Three protons and six neutrons in the 0g9/2 shell with a Gaussian force: bounds on the lowest T = 3/2 level

Three protons and six neutrons occupy one j = 9/2 orbit, a finite basis of 20 states, as in the simplest model of ⁸⁹Tc on a ⁸⁰Zr core. In MeV,
H = −2 n₀ − 1.93 n₁ − 1.8 n₂ − 1.65 n₃ − 1.5 n₄ − 1.38 n₅ − 1.31 n₆ − 1.3 n₇ − 1.41 n₈ − 1.76 n₉,
where n_J counts the pairs of angular momentum J = 0, …, 9 (isospin 1 for even J, 0 for odd). The pair energies come, scaled and rounded, from an attraction ∝ exp(−r²/μ²) that is the same in all partial waves, with μ = 2 in units of the oscillator length. Bound E, the lowest of the 1,163 levels with isospin T = 3/2 and any total spin I.

Bounds are rounded outwards (lower ones down, upper ones up), and the certificate's collected terms down. Gaps and percentages come from the printed numbers.

⟨H⟩ depends only on the mean n_J ≥ 0, so minimizing it under any conditions that every state obeys bounds E from below. There are 9·8/2 = 36 pairs, so E ≥ 36·(−2) = −72. Written as a sum over pairs, T² fixes Y = n₀ + n₂ + n₄ + n₆ + n₈ at T(T + 1)/2 + 3·9·7/8 = 51/2. These sum rules give −71.27, at n₀ = 51/2 and n₁ = 21/2.

The square of the rank-k multipole operator (k = 1, …, 9) can't be negative. Recoupled into pairs, it is G_k = 9 + 2 Σ R_k(J) n_J ≥ 0, with R_k(J) = −10(−1)^J{9/2 9/2 J; 9/2 9/2 k} (a 6j symbol). The isovector one (k ≥ 1) is G′_k = 27 + 2 (Σ_(J even) − 3 Σ_(J odd)) R_k(J) n_J ≥ 0. The SO(5) quasi-spin Casimir gives n₀ = [(9 − v)(17 − v)/4 + t(t + 1) − 15/4]/10 at seniority v and reduced isospin t. State counting allows (v, t) = (1, 1/2), (3, 3/2), (3, 1/2), (5, 5/2) and (5, 3/2), with n₀ = 29/10, 21/10, 9/5, 17/10 and 6/5, and three more, down to 1/5, so 1/5 ≤ n₀ ≤ 29/10.

Of these 20 inequalities the minimum violates eight. Each step imposes the violated one that raises the bound most. Only the closest runners-up are named, and bounds come from the unrounded minima.
1. G₃ = 9 − (6006 n₀ + 4550 n₁ + 2093 n₂ − 555 n₃ − 2429 n₄ − 2709 n₅ − 1120 n₆ + 1568 n₇ + 2940 n₈ − 1764 n₉)/3003 is −57.9 there. Imposing G₃ ≥ 0 gives E ≥ −63.87, at n₂ ≈ 23.77, n₄ ≈ 1.73 and n₉ = 21/2. In its place, G′₉ (which was −76) would give −64.09, G₁ (which was −62) would give −64.45 and G₉ (which was −25) would give −65.58.
2. G₁ = 9 − (198 n₀ + 190 n₁ + 174 n₂ + 150 n₃ + 118 n₄ + 78 n₅ + 30 n₆ − 26 n₇ − 90 n₈ − 162 n₉)/99 is −17.7 there. Imposing G₁ ≥ 0 gives E ≥ −61.02, at n₂ ≈ 16.21, n₄ ≈ 2.92, n₈ ≈ 6.37 and n₉ = 21/2. In its place, G₉ (which was −17) would give −62.33, G′₁ (which was −68) would give −62.51 and G′₃ (which was −6.7) would give −63.67.
3. G′₁ = 27 − (198 n₀ − 570 n₁ + 174 n₂ − 450 n₃ + 118 n₄ − 234 n₅ + 30 n₆ + 78 n₇ − 90 n₈ + 486 n₉)/99 is −50.7 there. Imposing G′₁ ≥ 0 gives E ≥ −58.55, at n₁ ≈ 3.57, n₂ ≈ 7.00, n₄ ≈ 8.57, n₈ ≈ 9.93 and n₉ ≈ 6.93. In its place, G₉ (which was −9.4) would give −59.41.
4. G′₂ = 27 + (66 n₀ − 174 n₁ + 43 n₂ − 69 n₃ + n₄ + 57 n₅ − 32 n₆ + 96 n₇ − 12 n₈ − 108 n₉)/33 is −8.7 there. Imposing G′₂ ≥ 0 gives E ≥ −58.42, at n₁ ≈ 1.54, n₂ ≈ 8.69, n₃ = 183/80, n₄ ≈ 6.43, n₈ ≈ 10.38 and n₉ ≈ 6.67. In its place, G′₄ (which was −6.4) would give −58.49.
5. G₄ = 9 + (2574 n₀ + 1534 n₁ + 39 n₂ − 1041 n₃ − 1051 n₄ − 51 n₅ + 984 n₆ + 664 n₇ − 1116 n₈ + 324 n₉)/1287 is −3.3 there. Imposing G₄ ≥ 0 gives E ≥ −58.35, at n₀ ≈ 2.66, n₁ ≈ 1.39, n₂ ≈ 4.13, n₃ ≈ 2.45, n₄ ≈ 8.54, n₈ ≈ 10.17 and n₉ ≈ 6.65. In its place, n₀ ≥ 1/5 would give −58.41.
Now all 20 hold. For a certificate, subtract the conditions with rounded multipliers, collect terms, and give all 36 pairs the lowest coefficient:
H ≥ H − 0.1592 G₃ − 0.1237 G₁ − 0.05907 G′₁ − 0.02148 G′₂ − 0.01869 G₄ − 0.3041 (Y − 51/2)
≥ 2.8653 − 1.7005 n₀ − 1.7006 n₁ − 1.7005 n₂ − 1.7005 n₃ − 1.7005 n₄ − 1.6022 n₅ − 1.6116 n₆ − 1.2750 n₇ − 1.7004 n₈ − 1.7004 n₉
≥ 2.8653 − 36·1.7006 ≥ −58.36. The unrounded certificate, which isn't printed, proves the stronger −58.35.
Leaving out one group at a time, the linear program falls to −60.07 without the odd-rank G_k, to −59.31 without the G′_k and to −58.41 without the even-rank G_k, and can spare seniority.

Trial states in this sector bound E from above. The one of seniority 1, with n_J ≈ 2.90, 0.57, 2.57, 1.34, 4.62, 2.10, 6.68, 2.86, 8.73, 3.63, gives E ≤ −54.73. The best T = 3/2 vector in 1,519 determinants (70 ms), with n_J ≈ 1.51, 1.02, 4.77, 1.68, 5.28, 1.41, 5.04, 1.51, 8.90, 4.88, gives E ≤ −55.91. The best vector's excess of 2.45 MeV over −58.36 comes from the certificate's terms (multiplier times value in the unrounded state), led by 0.4256·1.51 for n₇ (26%), 0.089·5.04 for n₆ (18%), 0.05907·7.52 for G′₁ (18%), 0.1592·2.21 for G₃ (14%) and 0.02148·10.3 for G′₂ (9%). The other 15% is rounding and smaller terms.

For O of the form a†a†a† (T1) or a†a†a (T2), the three-body terms of O†O + OO† ≥ 0 cancel, which leaves 49 matrix conditions on the n_J, of size ≤ 10. Step 5 violates 28, above all T2 at rank 3/2 and isospin 1/2. That one implies 22 n₀ + 12 n₁ − 3 n₂ − 2 n₃ + 3 n₄ + 28 n₅ + 82 n₆ + 19 n₇ − 60 n₈ + 32 n₉ ≥ 0, where step 5 has −314, and this cut alone gives −57.97. With all 49, a minimum (uncertified) has n_J ≈ 1.81, 1.23, 5.00, 1.64, 5.59, 1.13, 4.22, 1.16, 8.87, 5.33.
conditions | E ≥ | gap | time
sum rules | −71.27 | 619% | <1 ms
linear program | −58.35 | 98% | 2 ms
+ T1 | −57.03 | 45% | 20 ms
+ T2 | −56.60 | 28% | 50 ms
Gaps to the upper bound are shares of the 2.48 MeV of binding below −53.43, the mean energy of all T = 3/2 states. So −56.60 ≤ E ≤ −55.91 MeV, with the lower bound from the T2 row, whose own certificate isn't printed.

Adding ⟨H⟩ ≤ −55.91 and extremizing each n_J encloses its mean in the true lowest state.
J | linear program | + T1, T2
0 | 0.20 to 2.90 | 0.20 to 2.90
1 | 0.00 to 3.58 | 0.34 to 2.29
2 | 0.28 to 9.65 | 2.38 to 7.13
3 | 0.00 to 6.57 | 0.41 to 3.43
4 | 0.00 to 13.35 | 3.18 to 8.71
5 | 0.00 to 5.29 | 0.18 to 2.80
6 | 0.00 to 13.18 | 3.03 to 7.90
7 | 0.00 to 4.54 | 0.67 to 2.46
8 | 4.82 to 14.11 | 7.47 to 10.00
9 | 3.63 to 7.40 | 4.38 to 5.60
An average state of this isospin has n₉ = 399/110, so the lowest one has at least 1.2 times as many J = 9 pairs.